A donor at the edge of a square quantum well in a magnetic field

An electron between hard walls at z = 0 and 0.25 has H = ½(p + A)² − 1/r, with r measured from z = 0 on the axis, and A = 0.25(−y, x), in effective atomic units. In the continuum, enclose E, the lowest level with L_z = 0, measured from 8π² + 0.25.

Bounds are rounded outwards (lower ones down, upper ones up), with the costs Δ rounded down, and θ and the lowest K up. Percentages come from the printed bounds, and the one after “at most” is rounded up.

With ρ the distance in the plane, 1/r ≤ 1/ρ, and dropping the diamagnetic term gives the two-dimensional level n = 1/2, E ≥ −2 − 0.25, the last term being B(L_z − 1)/2.

Subband n is sin(nπz/0.25). The next six subbands, 2, 3, 4, 5, 6 and 7, cost 3, 8, 15, 24, 35 and 48 times 8π² more than the lowest, or at least Δ = 236, 631, 1184, 1894, 2763 and 3789. Hydrogen's ground state and the diamagnetic inequality give ⟨1/r⟩ ≤ √(2⟨K⟩) for the whole kinetic energy K. The ratio of that bound to K's excess over the threshold falls as K grows. So in the higher subbands it is greatest at their lowest K, about 317, where it's √634/236 ≤ θ = 0.11. So 0.89Δ is left after the attraction. Let V(ρ) be the elements of 1/r from the lowest subband, with V₁ the diagonal one. Keeping that subband alone, the planar well of depth V₁ bounds E from above. Completing a square with each higher subband's remaining cost gives the deeper well W = V₁ + ΣV²/(0.89Δ), which bounds it from below. The table shows three of the V. Its W sums five, unrounded, and charges the rest of the variance to the sixth Δ.
ρ | 1/ρ | V₁ | V to 2 | V to 3 | V to 4 | variance of 1/r | W | 0.8/ρ + 0.4 + 0.03125ρ²
0.01 | 100 | 9.59 | 4.4 | 2.4 | 1.7 | 32 | 9.70 | 80.4
0.02 | 50.0 | 9.29 | 4.0 | 1.9 | 1.3 | 22 | 9.38 | 40.4
0.03 | 33.3 | 8.93 | 3.5 | 1.5 | 0.90 | 16 | 8.99 | 27.1
0.06 | 16.7 | 7.78 | 2.3 | 0.65 | 0.30 | 6.0 | 7.80 | 13.7
0.1 | 10.0 | 6.42 | 1.3 | 0.18 | 0.076 | 1.8 | 6.43 | 8.40
0.2 | 5.00 | 4.22 | 0.40 | −0.021 | 0.015 | 0.16 | 4.22 | 4.40
0.3 | 3.33 | 3.06 | 0.16 | −0.020 | 0.0077 | 0.025 | 3.06 | 3.07
0.6 | 1.67 | 1.63 | 0.024 | −0.0045 | 0.0017 | 6.0e-4 | 1.63 | 1.74
1 | 1.00 | 0.991 | 0.0055 | −0.0011 | 4.1e-4 | 3.1e-5 | 0.991 | 1.23
2 | 0.500 | 0.499 | 7.0e-4 | −1.5e-4 | 5.5e-5 | 5.1e-7 | 0.499 | 0.925
The last column is proved to exceed W, so E ≥ −0.25 − 0.4 − 0.8²/(2·0.5²) ≥ −1.93. The mean squared separation along z is 0.0625·(1/3 − 0.5/π²) ≈ 0.017667, so far out V₁ ≈ 1/ρ − 0.00883/ρ³.

Fine staircases put V₁'s level between −1.44209 and −1.44017, so E ≤ −1.44017. All the V² add up to the variance of 1/r in the lowest subband, so W's sum can stop after a few terms, with the remainder charged to the next Δ:
terms | next Δ | lower | gap/binding | seconds
0 | 236 | −1.44315 | 0.21% | 0.5
1 | 631 | −1.44306 | 0.20% | 0.5
2 | 1184 | −1.44305 | 0.20% | 0.5
3 | 1894 | −1.44304 | 0.20% | 0.5
5 | 3789 | −1.44304 | 0.20% | 0.5
So one subband misses at most 0.20% of the binding energy, which is taken at the upper bound. The staircases' own error is 67% of the last gap.

The one-subband state has ⟨ρ⟩ ≈ 0.709 and ⟨V₁⟩ ≈ 2.07, and ⟨V²⟩/Δ is 0.19/236 ≈ 8.1e-4 for 2, 0.019/631 ≈ 3.0e-5 for 3, 0.0066/1184 ≈ 5.6e-6 for 4, 0.0023/1894 ≈ 1.2e-6 for 5 and 0.0012/2763 ≈ 4.3e-7 for 6 (uncertified).

Moving the donor (at the centre only odd n couple):
its z | θ | lower | upper | gap/binding
0.125 | 0.06 | −1.87087 | −1.86518 | 0.31%
0.09375 | 0.11 | −1.82307 | −1.81540 | 0.42%
0.0625 | 0.11 | −1.70271 | −1.69482 | 0.47%
0.03125 | 0.11 | −1.56311 | −1.55825 | 0.31%
0 | 0.11 | −1.44304 | −1.44017 | 0.20%
−0.0625 | 0.11 | −1.26807 | −1.26634 | 0.14%